Rabi-coupled bosons on the square lattice at filling 1

Each site of the infinite square lattice holds any number of bosons a and b, with n = n_a + n_b. A site has 4 neighbours.
H = −Σ_⟨ij⟩ K_ij + Σ u_i, with K_ij = a_i†a_j + b_i†b_j + h.c. and u = 15n_a(n_a − 1) + 15n_b(n_b − 1) − (2/3)(a†b + b†a).
Bound e, the lowest energy per site at mean density ⟨n⟩ = 1.

Bounds and percentage ranges are rounded outwards (lower ends down, upper ends up), and the tail's coefficients down. Gaps and other percentages come from the printed numbers.

Anderson's bound writes H as a sum of overlapping cluster Hamiltonians h, each at least its lowest level. Single bonds need no chemical potential here. Each h conserves N = Σ n, so small N can be diagonalized (levels at or near the minimum are rounded down, to certified floors). For the tail of large N, h is bounded by a sum of one-site floors, since ±K_ij ≤ n_i + n_j, and minimizing over the composition, with a†b + b†a ≤ n, gives u ≥ (15/2)n² − (47/3)n.
A bond has h = −K₁₂ + ¼(u₁ + u₂). On |b, b⟩, |a, b⟩, |a, a⟩, |b², 0⟩, |ab, 0⟩, |a², 0⟩ (symmetrized) it is [0, −(1/6)√2, 0, −2, 0, 0; −(1/6)√2, 0, −(1/6)√2, 0, −2, 0; 0, −(1/6)√2, 0, 0, 0, −2; −2, 0, 0, 15/2, −(1/6)√2, 0; 0, −2, 0, −(1/6)√2, 0, −(1/6)√2; 0, 0, −2, 0, −(1/6)√2, 15/2]. For N = 0…4 the lowest levels are 0, −1.167, −2.0557, −1.759, −1.041. For whole n the floor is 1.875n² − (59/12)n ≥ 5n − 12.875 on each end, so h ≥ 5N − 25.75, which is at least −0.75 from N = 5 on. So e ≥ 2 × (−2.0557) ≥ −4.112.

For the star of bonds around a site, let h be 0.54u + 0.46n at the centre, plus the mean of 0.46u + 0.46n − 2K over its 4 neighbours. For N = 0…8 the lowest levels are 0, −0.931, −1.594, −1.946, −2.143, −2.2003, −2.125, −1.903, −1.508, and none is below −0.782 from there to N = 12. For whole n the floor is 4.05n² − 10n ≥ 2n − 7.95 on the centre and 0.8625n² − (164/75)n ≥ 2n − 4.9234 on each of 4 tips, so h ≥ 2N − 27.6436, which is at least −1.6436 from N = 13 on. The stars add up to H with u replaced by u + 0.92n, so e ≥ −0.92 − 2.2003 ≥ −3.121.

Trial states bound e from above. The best Gutzwiller product of one-site states that was found has probabilities P(0), P(1), … ≈ 0.239, 0.526, 0.230, 0.005, <0.001, … with |⟨a⟩| = 0.57 and |⟨b⟩| = 0.57. From its unrounded amplitudes, on-site energy −0.091 and hopping −2.635 give e ≤ −2.726. Products of clusters of 2 sites, holding 1/4 of the bonds, give −2.760. Those of 3 sites, holding 1/3 of the bonds, give −2.771.

In the table, a cluster's bonds first have equal weights within a class, each with its share of its ends. Then each u, n and bond gets its own weight. The chemical potential is optimized for every entry. Sectors up to the listed N are certified one by one, on symmetric states, which hold the lowest level by Perron–Frobenius. Gaps from the reweighted bounds to −2.771 are relative to T = 2.68, the size of the hopping energy in the cluster product.
clusters | sites | N ≤ | states in the largest sector | e ≥ (equal) | e ≥ (reweighted) | gap | seconds
bonds | 2 | 18 | 670 | −4.112 | −4.112 | 50% | 0.2
pairs of adjacent bonds | 3 | 8 | 671 | −3.435 | −3.430 | 25% | 0.2
4-rings | 4 | 10 | 2718 | −3.284 | −3.284 | 19% | 0.3
stars | 5 | 13 | 28436 | −3.122 | −3.121 | 13% | 7

For the stars, leaving the weights of n or of u unoptimized gives −3.121 or −3.122. With all weights free, also making equivalent sites agree on every P(n) up to n = 4 gives −3.118. At the reweighted optimum (−3.121) the 5-site cluster has N = 5, and P(n) ≈ 0.239, 0.525, 0.232, 0.004, <0.001, … on a site of degree 4, against 0.239, 0.527, 0.230, 0.004, <0.001, … in the cluster product. Thus −3.118 ≤ e ≤ −2.771, and the Gutzwiller bound is too high by 1.6% to 15% of T.

With the hopping scaled by s, using reweighted 4-rings:
s | e ≥ | Gutzwiller e ≤
1/4 | −1.064 | −0.933
1/2 | −1.751 | −1.483
3/4 | −2.499 | −2.085
5/4 | −4.095 | −3.401
3/2 | −4.929 | −4.109
2 | −6.648 | −5.609
As e is concave in s, the true hopping energy at s = 1 is at least (−6.648 + 2.771)/1 = −3.877 and at most (−2.771 + 1.064)/0.75 = −2.276.